Be³⁺ in a spherical cavity with a Robin wall: Temple and Lehmann bounds

In atomic units, H = −½∇² − 4/r acts in the 3D continuum region r < 1.5, with ∂ψ/∂r = −ψ at r = 1.5. Enclose E, the lowest level with ℓ = 2. Levels are counted within that sector.

Bounds, including intermediate ones, are rounded outwards (lower ones down, upper ones up). Gaps and percentages come from the printed numbers.

If E < ρ ≤ E₂, the second level, then (H − E)(H − ρ) ≥ 0. That gives Temple's E ≥ ⟨H⟩ − variance/(ρ − ⟨H⟩) whenever ⟨H⟩ < ρ. A polynomial with one node whose local energy Hψ/ψ is proved to exceed 7.51 shows that E₂ does too. Rounding down, take ρ = 7.5.

Put r = 1.5x and write the radial function as r² f(x). On 0 < x < 1,
  Hf = [−2x f″ − 12f′ − 24f]/(9x).
The measure is x⁶ dx, and f needs f′(1) = −(7/2)f(1). The first three basis functions are
  f₁ = 9 − 7x,  Hf₁ = −(44/3)/x + 56/3
  f₂ = 11x − 9x²,  Hf₂ = −(44/3)/x − 4/3 + 24x
  f₃ = 13x² − 11x³,  Hf₃ = −364/9 + 24x + (88/3)x²
i, j | ⟨fᵢ, fⱼ⟩ | ⟨fᵢ, Hfⱼ⟩ | ⟨Hfᵢ, Hfⱼ⟩
1, 1 | 319/252 | 1/3 | 208/135
1, 2 | 403/360 | 19/42 | 2656/945
2, 2 | 499/495 | 24/35 | 4936/945
1, 3 | 1 | 47/90 | 716/189
2, 3 | 201/220 | 5/6 | 2276/315
3, 3 | 719/858 | 424/405 | 12632/1215

Alone, f₁ has ⟨H⟩ = 84/319 ≈ 0.263 and variance 1.148. Subtracting 1.148/7.237 ≈ 0.159 gives E ≥ 0.104.
The 2×2 secular equation 178101ε² − 1484200ε + 185680 = 0 has roots 0.12705 and 8.2065 (rounded up), so E ≤ 0.12705. Lehmann's vector, which maximizes the Temple bound, is near
  f = 5f₁ − 2f₂ = 45 − 57x + 18x²,
  Hf = −44/x + 96 − 48x,
with ⟨H⟩ = 3124/20467 ≈ 0.1526 and variance 0.2175. Subtracting 0.2175/7.347 ≈ 0.0296 gives E ≥ 0.1230.
The 3×3 secular equation ε³ − 29.6504ε² + 169.107ε − 20.4634 ≈ 0 has roots 0.12368, 7.5176 and 22.010 (rounded up), so E ≤ 0.12368. Lehmann's vector is near
  f = 13f₁ − 13f₂ + 4f₃ = 117 − 234x + 169x² − 44x³,
  Hf = 884/9 − 216x + (352/3)x²,
with ⟨H⟩ ≈ 0.1309996 and variance 0.054825. Subtracting 0.054825/7.3690 ≈ 0.0074400 gives E ≥ 0.12355.

More polynomials close the gap, which is given relative to Δ = E₂ − E ≈ 7.39:
functions | Ritz upper | Temple with Ritz's vector | Lehmann lower | gap/Δ | seconds
1 | 0.27 | 0.10 | 0.10 | 0.023 | 0.001
2 | 0.1271 | 0.1169 | 0.1232 | 5.3e-4 | 0.002
3 | 0.12368 | 0.12349 | 0.12356 | 1.6e-5 | 0.003
4 | 0.12364941 | 0.12364824 | 0.12364905 | 4.9e-8 | 0.003

At ρ = 7.5, raising the lower bound from 0.12356 to 0.12364905 closes 74% of the 3-function gap.

The sector's lowest level of H + g/r is concave in g, with slope ⟨1/r⟩. Local-energy bounds put it above 0.21518 at g = 0.1, above 0.03193 at g = −0.1 and below 0.12365 at g = 0. The two chords give 0.9153 ≤ ⟨1/r⟩ ≤ 0.9172.